The Neumann gap of a polyomino of 22 squares

· · · A · · · ·
· · · B · · · ·
· · C D · · · ·
· · E F · G · ·
H I J K L M N O
P Q · R · S T ·
· · · · · U V ·

With ∂ψ/∂n = 0 on the boundary of these 22 unit squares, the continuum −∇² has λ₁ = 0. Bound λ₂. Where is its eigenfunction steepest?

Bounds are rounded outwards (lower ones down, upper ones up). Widths come from the printed bounds.

Let m be the mean of ψ on a square. Over adjacent pairs, Σ(m − m′)² ≤ ∫|∇ψ|², and the variance within the squares is at most ∫|∇ψ|²/π². Adding the variances between and within them gives 1/λ₂ ≤ 1/a + 1/π², where a is the gap of the squares' graph Laplacian.

Dropping CE, EJ, PQ, ST and UV leaves a tree. Join every pair of squares by its path. By Cauchy–Schwarz, 22/a is at most the largest total length of the paths through one link.

link | smaller side | sizes | each side's summed distances to it | total length
KL | GLMNOSTUV | 9, 13 | 20, 29 | 9×13 + 13×20 + 9×29 = 638
LM | GMNOSTUV | 8, 14 | 12, 42 | 8×14 + 14×12 + 8×42 = 616
FK | ABCDEF | 6, 16 | 9, 43 | 6×16 + 16×9 + 6×43 = 498
JK | HIJPQ | 5, 17 | 8, 45 | 5×17 + 17×8 + 5×45 = 446
IJ | HIPQ | 4, 18 | 4, 62 | 4×18 + 18×4 + 4×62 = 392
DF | ABCD | 4, 18 | 4, 60 | 4×18 + 18×4 + 4×60 = 384
MN | NOTV | 4, 18 | 4, 60 | 4×18 + 18×4 + 4×60 = 384
HI | HP | 2, 20 | 1, 81 | 2×20 + 20×1 + 2×81 = 222
BD | AB | 2, 20 | 1, 79 | 2×20 + 20×1 + 2×79 = 218
NT | TV | 2, 20 | 1, 79 | 2×20 + 20×1 + 2×79 = 218
MS | SU | 2, 20 | 1, 65 | 2×20 + 20×1 + 2×65 = 190
HP | P | 1, 21 | 0, 101 | 21 + 101 = 122
AB | A | 1, 21 | 0, 99 | 21 + 99 = 120
TV | V | 1, 21 | 0, 99 | 21 + 99 = 120
SU | U | 1, 21 | 0, 85 | 21 + 85 = 106
IQ | Q | 1, 21 | 0, 83 | 21 + 83 = 104
CD | C | 1, 21 | 0, 81 | 21 + 81 = 102
NO | O | 1, 21 | 0, 81 | 21 + 81 = 102
EF | E | 1, 21 | 0, 67 | 21 + 67 = 88
GM | G | 1, 21 | 0, 67 | 21 + 67 = 88
KR | R | 1, 21 | 0, 57 | 21 + 57 = 78

So a ≥ 1/29 and λ₂ ≥ 0.0343. The full Laplacian has the diagonal (1, 2, 2, 3, 3, 3, 1, 2, 3, 3, 4, 2, 4, 3, 1, 2, 2, 1, 3, 3, 2, 2). With 0.0654 taken off it, the pivots are 0.935, 0.865, 1.93, 1.26, 2.21, 1.24, 0.935, 1.93, 2.42, 1.74, 1.81, 1.38, 2.14, 2.47, 0.529, 1.25, −0.092, 2.63, 2.43, 1.59, 1.35, 0.00085. Only Q's is negative, so a > 0.0654 and λ₂ ≥ 0.0649. From above, try a bilinear ψ with these corner values:

  ·   ·   · −15 −15   ·   ·   ·   ·
  ·   ·   · −14 −14   ·   ·   ·   ·
  ·   · −11 −12 −12   ·   ·   ·   ·
  ·   · −11 −10 −10  14  13   ·   ·
−16 −15 −11  −8  −2  11  15  19  20
−16 −15 −13  −6  −1  12  17  19  20
−16 −15 −15  −3  −4  19  19  20   ·
  ·   ·   ·   ·   ·  20  20  20   ·

Summed from A to V, ∫|∇ψ|² = (6 + 24 + 10 + 24 + 34 + 240 + 40 + 6 + 64 + 166 + 196 + 1020 + 136 + 64 + 6 + 6 + 16 + 60 + 184 + 28 + 6 + 4)/6 = 390, ∫ψ² = (7572 + 6096 + 4360 + 4368 + 3616 + 2136 + 6334 + 8652 + 6592 + 3328 + 748 + 1410 + 6874 + 11056 + 13692 + 8652 + 7576 + 462 + 10186 + 12670 + 13692 + 14044)/36 = 4281 and ∫ψ = 1/2. Without its mean, ψ gives λ₂ ≤ 0.0912. On triangles of diameter h, Crouzeix–Raviart elements with Liu's correction, and conforming linear ones, give these lower and upper bounds:

h | edges | lower | upper | width/upper | time
1 | 150 | 0.0697 | 0.0930 | 25% | 10 ms
1/2 | 564 | 0.0759 | 0.0854 | 11% | 20 ms
1/4 | 2184 | 0.0786 | 0.0825 | 4.7% | 40 ms
1/8 | 8592 | 0.0797 | 0.0813 | 2.0% | 0.4 s (also bounding λ₃ to λ₆)

As the last mesh also gives λ₃ ≥ 0.197, the level is simple. An accurate trial state spends these percentages of its kinetic energy in each square, uncertified:

 ·  ·  · <1  ·  ·  ·  ·
 ·  ·  ·  1  ·  ·  ·  ·
 ·  · <1  2  ·  ·  ·  ·
 ·  ·  1  7  ·  1  ·  ·
<1  3  7 15 39 12  2 <1
<1  1  ·  2  ·  6  1  ·
 ·  ·  ·  ·  · <1 <1  ·

K, L and M take 66% of it, on 14% of the area.